H₆⁵⁺ as a chain of three pairs: a lower bound from the local energy of a combination of Slater functions

An electron moves around these fixed nuclei, with positions (x, y, z) in bohr:
  1: charge 1 at (0, 0, −2.9)
  2: charge 1 at (0, 0, −1.9)
  3: charge 1 at (0, 0, −0.5)
  4: charge 1 at (0, 0, 0.5)
  5: charge 1 at (0, 0, 1.9)
  6: charge 1 at (0, 0, 2.9)
E is the ground-state energy. In atomic units, without the constant repulsion between the nuclei, H = −∇²/2 + V, where V is the sum over the nuclei of −(charge)/(distance from the nucleus). Write Δ for ∇².
A variational calculation with many Gaussians gives E ≈ −3.3011 (computed). The task is to prove a lower bound without a basis set.

Terms that are alike share a coefficient, and are written as sums:
  Σ is over all the nuclei
  Σ_A is over nuclei 1 and 6
  Σ_B is over nuclei 2 and 5
  Σ_C is over nuclei 3 and 4
  Σ_K is over the pairs (1, 2) and (6, 5), 1.0 apart
  Σ_L is over the pair (3, 4), 1.0 apart
  Σ_M is over the pairs (2, 3) and (5, 4), 1.4 apart
Inside a sum, a is the electron's distance from the first nucleus and b from the second. So |∇a| = 1 and Δa = 2/a, and c = ∇a·∇b is the cosine of the angle between the directions to the two nuclei. Also r² = x² + y² + z².

For a positive function P, which may have cusps but no kink across a surface, the local energy of φ = P is
  W = Hφ/φ = V − ΔP/(2P).
For any state ψ, integration by parts gives ⟨ψ|H − W|ψ⟩ = ∫|∇ψ − ψ∇φ/φ|²/2 ≥ 0, so E ≥ inf W (Barta's inequality). If P is a linear combination of fixed functions, W ≥ a given bound is one linear constraint on the coefficients for each point, so the best bound comes from linear programs, and needs no integrals. Only a few constraints are active. Adding a multiple of f to P changes W at the rate ((V − W)f − Δf/2)/P. The sum of these rates, weighted by the active constraints' Lagrange multipliers, is the rate at which the best bound starts to change, so it gives the coefficient's sign. The exception is an f that outgrows P far away, as a negative coefficient would then make P negative. Limits are for ε → 0⁺. Where W diverges, the constraint is that its leading coefficient is not negative, and the rates are those of that coefficient. The rates use the printed coefficients. Multipliers and optimized values are only computed. The multipliers add up to 1, apart from those where W diverges, and negligible ones are left out. “Proved” means that P > 0 and W ≥ the bound were verified for all configurations by interval arithmetic on boxes, with 1/r as a coordinate far away, and with each pole bounded through its coefficient. Proved bounds are rounded down, and the gaps and their percentages come from the bounds and E as printed.

Far away, W tends to −k²/2 if P falls off as exp(−kr), so the bound can only approach E if k ≤ √(−2E) ≈ 2.57. Start with equal orbitals on all the nuclei, P = Σ(exp(−2.3a)). At a nucleus, W has a pole with coefficient 2.3/P minus the charge. For one nucleus of each kind:
  nucleus 1: P ≈ 1.105, coefficient 1.081
  nucleus 2: P ≈ 1.144, coefficient 1.010
  nucleus 3: P ≈ 1.149, coefficient 1.002
No pole is negative, and E ≥ −4.15 is proved, which leaves a gap of 0.85 to the computed E. W is lowest at (0.4, 0, 1.2), 0.81 from nuclei 4 and 5, which is constraint (1).

Each new term comes from a scan of simple ones, with exponents and constants sized from the variational calculation. Every candidate in turn is added, with all the coefficients roughly optimized, and is set aside if that fails or makes them very large. One of the rest is picked by how close its bound comes to the computed E, with a penalty for a long formula. The other candidates shown are sampled afterwards, favouring those that gain, but leaving out any that beat it or nearly tie. Pairs of the candidates shown are tried too, though some may be skipped. A pair is kept only if it looks clearly better than those tried that include the term picked and have no tiny coefficient. The search also tries dropping a term that it added earlier. These tries are reported only when they are adopted.

Round 1. About 100 candidates are tried for a term βf, including these:
  f = Σ_K((b − a) exp(−2.3b)), Δf = Σ_K((−2/a + 2/b − 4.6(b − a)/b + 4.6(c − 1) + 5.29(b − a)) exp(−2.3b)).
  f = Σ_M(exp(−0.46a − 1.84b)), Δf = Σ_M((−0.92/a − 3.68/b + 0.2116(17 + 8c)) exp(−0.46a − 1.84b)).
  f = Σ_C(a exp(−2.3a)), Δf = Σ_C((2/a − 9.2 + 5.29a) exp(−2.3a)). It outgrows P far away, so β ≥ 0.
  f = Σ_B(a exp(−2.3a)), Δf = Σ_B((2/a − 9.2 + 5.29a) exp(−2.3a)). It outgrows P far away, so β ≥ 0.
  f = Σ_M(exp(−2a − 2b)), Δf = Σ_M((−4/a − 4/b + 8 + 8c) exp(−2a − 2b)).
With all the coefficients optimized again:
  f | rate at (1) | best β | bound
  Σ_K((b − a) exp(−2.3b)) | −0.32 | −0.30 | −4.10
  Σ_M(exp(−0.46a − 1.84b)) | 0.60 | 0.15 | −4.07
  Σ_C(a exp(−2.3a)) | 0.50 | 1.0 | −3.88
  Σ_B(a exp(−2.3a)) | 0.52 | 0.16 | −4.08
  Σ_M(exp(−2a − 2b)) | 0.33 | 0.26 | −4.12
Keep Σ_C(a exp(−2.3a)), so that P = Σ(exp(−2.3a)) + β Σ_C(a exp(−2.3a)).
With β = 1, E ≥ −3.89 is proved, which leaves a gap of 0.59.
At the optimum, the active constraints are:
  (1) (0, 0, 1.27), 0.63 from nucleus 5: multiplier 1
  (2) (ε, 0, 0.5), on nucleus 4: the coefficient of 1/ε in W, multiplier 0.15

Round 2. About 100 candidates are tried for a term γf, including these:
  f = Σ_M((a² − b²) exp(−4a)), Δf = Σ_M((−24a + 8b²/a + 16a² − 16b² + 16bc) exp(−4a)).
  f = Σ_K(ab exp(−2a − 2b)), Δf = Σ_K((2a/b + 2b/a − 8a − 8b + 2c + 8ab − 4ac − 4bc + 8abc) exp(−2a − 2b)).
  f = Σ_B(a² exp(−4a)), Δf = Σ_B((6 − 24a + 16a²) exp(−4a)).
  f = z² exp(−4√(1 + r²)), Δf = (2 + 16r²z²/(1 + r²) + 4r²z²/((1 + r²)√(1 + r²)) − 28z²/√(1 + r²)) exp(−4√(1 + r²)).
  f = Σ_K(a exp(−2.3b)), Δf = Σ_K((2/a − 4.6a/b + 5.29a − 4.6c) exp(−2.3b)).
  f = Σ_L(exp(−1.15a − 1.15b)/(a + b)), Δf = Σ_L((−2.3/(a(a + b)) − 2.3/(b(a + b)) + 2.645(1 + c)/(a + b) − 2/(a(a + b)²) − 2/(b(a + b)²) + 4.6(1 + c)/(a + b)² + 4(1 + c)/(a + b)³) exp(−1.15a − 1.15b)).
  f = Σ_K((a − b)² exp(−1.15a − 1.15b)), Δf = Σ_K((4(a − b)/a − 2.3(a − b)²/a − 4(a − b)/b − 2.3(a − b)²/b + 4(1 − c) + 2.645(1 + c)(a − b)²) exp(−1.15a − 1.15b)).
With all the coefficients optimized again:
  f | rates at (1), (2) | weighted sum | best γ | bound
  Σ_M((a² − b²) exp(−4a)) | 1.5, −0.0063 | 1.5 | 0.10 | −3.74
  Σ_K(ab exp(−2a − 2b)) | 0.011, −0.0015 | 0.011 | 7.7 | −3.84
  Σ_B(a² exp(−4a)) | 0.14, −0.0064 | 0.14 | 1.4 | −3.71
  z² exp(−4√(1 + r²)) | 0.0066, −0.0024 | 0.0062 | 8.0 | −3.84
  Σ_K(a exp(−2.3b)) | 0.81, −0.091 | 0.80 | 0.14 | −3.79
  Σ_L(exp(−1.15a − 1.15b)/(a + b)) | −0.10, 0.28 | −0.058 | no gain (meaning under about 1% of what is left to gain)
  Σ_K((a − b)² exp(−1.15a − 1.15b)) | 0.13, −0.012 | 0.13 | 0.18 | −3.86
Keep Σ_B(a² exp(−4a)), so that P = Σ(exp(−2.3a)) + β Σ_C(a exp(−2.3a)) + γ Σ_B(a² exp(−4a)).
With γ = 1.4 and β = 1, E ≥ −3.72 is proved, which leaves a gap of 0.42.
At the optimum, the active constraints are:
  (1) (0, 0, 0), 0.50 from nuclei 3 and 4: multiplier 0.85
  (2) (0, 0, 1.2), 0.70 from nuclei 4 and 5: multiplier 0.15
  (3) (ε, 0, 0.5), on nucleus 4: the coefficient of 1/ε in W, multiplier 0.19

Round 3. About 90 candidates are tried for a term δf, including these:
  f = Σ_K((b − a) exp(−2.3b)).
  f = Σ_A(a² exp(−4a)), Δf = Σ_A((6 − 24a + 16a²) exp(−4a)).
  f = Σ_L(exp(−3a − 3b)), Δf = Σ_L((−6/a − 6/b + 18 + 18c) exp(−3a − 3b)).
  f = Σ_A(exp(−4a)), Δf = Σ_A((16 − 8/a) exp(−4a)).
With all the coefficients optimized again:
  f | rates at (1), (2), (3) | weighted sum | best δ | bound
  Σ_K((b − a) exp(−2.3b)) | 0.084, −0.18, 0.036 | 0.051 | 0.20 | −3.70
  Σ_A(a² exp(−4a)) | −0.00098, −0.014, −0.00033 | −0.0030 | no gain
  Σ_L(exp(−3a − 3b)) | 0.51, −0.015, 0.078 | 0.45 | 3.2 | −3.64
  Σ_A(exp(−4a)) | −0.00016, −0.011, −0.000057 | −0.0018 | no gain
Keep Σ_L(exp(−3a − 3b)), so that P = Σ(exp(−2.3a)) + β Σ_C(a exp(−2.3a)) + γ Σ_B(a² exp(−4a)) + δ Σ_L(exp(−3a − 3b)).
With δ = 3, γ = 2.4 and β = 1.28, E ≥ −3.64 is proved, which leaves a gap of 0.34.

Round 4. So far k = 2.3. Try other values in P = Σ(exp(−ka)) + β Σ_C(a exp(−ka)) + γ Σ_B(a² exp(−4a)) + δ Σ_L(exp(−3a − 3b)), optimizing the coefficients for each:
  k = 1.8: −3.75
  k = 2: −3.66
  k = 2.2: −3.58
  k = 2.3: −3.64
  k = 2.4: −3.76
  k = 2.5: −3.91
Keep k = 2.2, so that P = Σ(exp(−2.2a)) + β Σ_C(a exp(−2.2a)) + γ Σ_B(a² exp(−4a)) + δ Σ_L(exp(−3a − 3b)).
With δ = 0.7, γ = 3.6 and β = 0.96, E ≥ −3.59 is proved, which leaves a gap of 0.29.

Round 5. About 90 candidates are tried for a term ηf, including these:
  f = Σ_B(a³ exp(−2.2a)), Δf = Σ_B((12a − 17.6a² + 4.84a³) exp(−2.2a)). It outgrows P far away, so η ≥ 0.
  f = Σ_C(a exp(−6a)), Δf = Σ_C((2/a − 24 + 36a) exp(−6a)).
  f = Σ_A(a³ exp(−2.2a)), Δf = Σ_A((12a − 17.6a² + 4.84a³) exp(−2.2a)). It outgrows P far away, so η ≥ 0.
  f = Σ_A(a² exp(−4a)).
  f = Σ_M(exp(−2.2b)/(3 + a)), Δf = Σ_M((−4.4/(b(3 + a)) + 4.84/(3 + a) − 2/(a(3 + a)²) + 4.4c/(3 + a)² + 2/(3 + a)³) exp(−2.2b)).
With all the coefficients optimized again:
  f | best η | bound
  Σ_B(a³ exp(−2.2a)) | no gain
  Σ_C(a exp(−6a)) | −0.22 | −3.558
  Σ_A(a³ exp(−2.2a)) | no gain
  Σ_A(a² exp(−4a)) | −1.5 | −3.563
  Σ_M(exp(−2.2b)/(3 + a)) | 2.7 | −3.532
Keep Σ_M(exp(−2.2b)/(3 + a)), so that P = Σ(exp(−2.2a)) + β Σ_C(a exp(−2.2a)) + γ Σ_B(a² exp(−4a)) + δ Σ_L(exp(−3a − 3b)) + η Σ_M(exp(−2.2b)/(3 + a)).
With η = 2, δ = 3, γ = 2.5 and β = 1.63, E ≥ −3.54 is proved, which leaves a gap of 0.24.

Round 6. About 90 candidates are tried for a term ζf, including these:
  f = Σ_M(a exp(−2.2b)), Δf = Σ_M((2/a − 4.4a/b + 4.84a − 4.4c) exp(−2.2b)).
  f = Σ_C(a exp(−6a)).
  f = Σ_M(exp(−3a − 3b)), Δf = Σ_M((−6/a − 6/b + 18 + 18c) exp(−3a − 3b)).
  f = Σ_C(exp(−6a)), Δf = Σ_C((36 − 12/a) exp(−6a)).
  f = Σ_K((b² − a²) exp(−4b)), Δf = Σ_K((8a²/b − 24b − 16a² + 16ac + 16b²) exp(−4b)).
With all the coefficients optimized again:
  f | best ζ | bound
  Σ_M(a exp(−2.2b)) | 0.024 | −3.525
  Σ_C(a exp(−6a)) | −0.42 | −3.497
  Σ_M(exp(−3a − 3b)) | 0.62 | −3.527
  Σ_C(exp(−6a)) | 0.057 | −3.510
  Σ_K((b² − a²) exp(−4b)) | no gain
Keep Σ_C(a exp(−6a)), so that P = Σ(exp(−2.2a)) + β Σ_C(a exp(−2.2a)) + γ Σ_B(a² exp(−4a)) + δ Σ_L(exp(−3a − 3b)) + η Σ_M(exp(−2.2b)/(3 + a)) + ζ Σ_C(a exp(−6a)).
With ζ = −0.4, η = 2, δ = 2, γ = 2.7 and β = 1.6, E ≥ −3.501 is proved, which leaves a gap of 0.20.

In all, P = Σ(exp(−2.2a)) + 1.6 Σ_C(a exp(−2.2a)) + 2.7 Σ_B(a² exp(−4a)) + 2 Σ_L(exp(−3a − 3b)) + 2 Σ_M(exp(−2.2b)/(3 + a)) − 0.4 Σ_C(a exp(−6a))
gives E ≥ −3.501. The gap is 6.1% of the binding energy, −E.